Moment bounds for ions of spin 1/2 and 3/2 joined by a ligand at 100°

The cluster has six orbitals and eight electrons, with model parameters in eV:
- ion A: orbital d₁ at ε = 0; U = 5
- ligand L: orbitals x and y at ε = −8; U = 4, J = 0.8
- ion B: orbitals d₁, d₂ and d₃ at ε = −6.8; U = 5, J = 0.8
Each atom has Σ εᵢnᵢ + U Σ nᵢ↑nᵢ↓, plus Kanamori's (U − 5J/2)nᵢnⱼ − 2J Sᵢ·Sⱼ + J(c†ᵢ↑c†ᵢ↓cⱼ↓cⱼ↑ + h.c.) for each pair of its orbitals. The hopping −t Σσ (c†ᵢσ cⱼσ + h.c.) has t = 0.61 for A(d₁)–L(x); t = −0.61 for B(d₁)–L(x); t = 0.51 for A(d₁)–L(y) and B(d₁)–L(y); t = −0.1 for A(d₁)–B(d₁).

E(S) is this finite model's lowest energy with total spin S, measured from −28.6 eV, the rounded minimum without hopping. Do high-degree operators on single atoms or bilinears between atoms give the better lower bound?

Bounds are rounded outwards (lower ones down, upper ones up). Gaps and percentages come from the printed numbers, and those marked ≤ are rounded up.

Writing n(s) for n electrons with spin s, the interacting atoms have these lowest energies at and near their fillings:
- A: 0(0) at 0; 1(1/2) at 0; 2(0) at 5
- L: 2(0) at −12.8; 2(1) at −14.4; 3(1/2) at −16; 4(0) at −16
- B: 2(0) at −9.4; 2(1) at −11; 3(1/2) at −10.2; 3(3/2) at −12.6; 4(0) at −6; 4(1) at −7.6

Without hopping, a lowest state has 1(1/2) on A, 4(0) on L and 3(3/2) on B, at −16 − 12.6. With it, numerical eigenvectors give E(0) ≤ 2.0419, E(1) ≤ −0.24831 and E(2) ≤ −0.24673. For certified lower bounds we minimize ⟨H⟩ over symmetric moments that make ⟨X†Y⟩ positive semidefinite for X and Y in one list for the whole cluster, in a state annihilated by Σnᵢ − 8, by the total Sᶻ − S and S⁺, and by operators that lead to an impossible sector. The list always has 1, c, c† and the bilinears within each atom.

One route adds the bilinears between atoms, which gives the D, Q and G conditions. The other makes each interacting atom's density matrix positive, and adds the spin-½ parts of its cubic operators c†cc and quintic ones c†c†ccc, with adjoints, in which just one orbital, a hopping one, appears an odd number of times. For example, with L's orbitals numbered in order, the commutator of c₁↑ with that atom's energy is −8c₁↑ + 4n₁↓c₁↑ + 1.6n₂↑c₁↑ + 2.4n₂↓c₁↑ − 0.8S⁻₂c₁↓ + 0.8c†₁↓c₂↓c₂↑. Spin dressing adds Sᶻc↑ + S⁻c↓, with an ion's spin and another atom's hopping electron.

constraints | moments for each S | seconds | E(1) ≥ | E(2) ≥ | gap/|E(1)|
atomic density matrices | 165, 165 | 0.5 | −0.3360 | −0.24749 | 35%
those + cubic | 315, 315 | 1.4 | −0.2535 | −0.24674 | 2.1%
those + cubic + quintic | 827, 827 | 7.3 | −0.2532 | −0.24674 | 2.0%
DQG | 278, 278 | 0.5 | −0.24832 | −0.24674 | ≤0.01%
DQG + atomic density matrices | 323, 323 | 1.5 | −0.24832 | −0.24674 | ≤0.01%
both routes | 923, 923 | 12 | −0.24832 | −0.24674 | ≤0.01%
both + spin dressing | 1227, 1227 | 28 | −0.24832 | −0.24674 | ≤0.01%

For the triplet, which hopping takes down to −0.248 eV, DQG ends within 0.01 meV, while the atomic route leaves 4.89 meV. The trial states put the quintet 1.58 meV above the triplet, and the table proves at least 1.57 meV. These are some uncertified optimal moments for S = 1, each rounded on its own, where a hop is Σσ (c†c + h.c.).

mean of | first row | with cubic | DQG | last row | trial state, symmetrized
electrons in A(d₁) | 1.000 | 1.017 | 1.023 | 1.023 | 1.023
electrons in L(x) | 1.987 | 1.973 | 1.974 | 1.974 | 1.974
electrons in L(y) | 1.967 | 1.979 | 1.980 | 1.980 | 1.980
electrons in B(d₁) | 1.000 | 1.025 | 1.023 | 1.023 | 1.023
electrons in B(d₂) | 1.023 | 1.003 | 1.000 | 1.000 | 1.000
spin squared on A | 0.750 | 0.737 | 0.732 | 0.732 | 0.732
spin squared on B | 3.665 | 3.694 | 3.709 | 3.709 | 3.709
hop A(d₁)–L(x) | 0.109 | 0.225 | 0.221 | 0.221 | 0.221
hop A(d₁)–L(y) | 0.322 | 0.210 | 0.201 | 0.201 | 0.201
hop A(d₁)–B(d₁) | −1.133 | −0.117 | −0.072 | −0.072 | −0.072
hop L(x)–B(d₁) | −0.102 | −0.221 | −0.221 | −0.221 | −0.221
spin product of A and B | −1.199 | −1.207 | −1.211 | −1.211 | −1.211

Scaling every hopping changes the comparison as follows, leaving out S = 2 (within 1 meV throughout).

S | factor | E(S) ≤ | with cubic | gap | DQG | gap
1 | 0.25 | −0.016031 | −0.01614 | 0.68% | −0.016033 | ≤0.02%
1 | 0.5 | −0.063640 | −0.06436 | 1.1% | −0.063641 | ≤0.01%
1 | 2 | −0.91888 | −0.9665 | 5.2% | −0.91889 | ≤0.01%
1 | 4 | −3.01826 | −3.410 | 13% | −3.01834 | ≤0.01%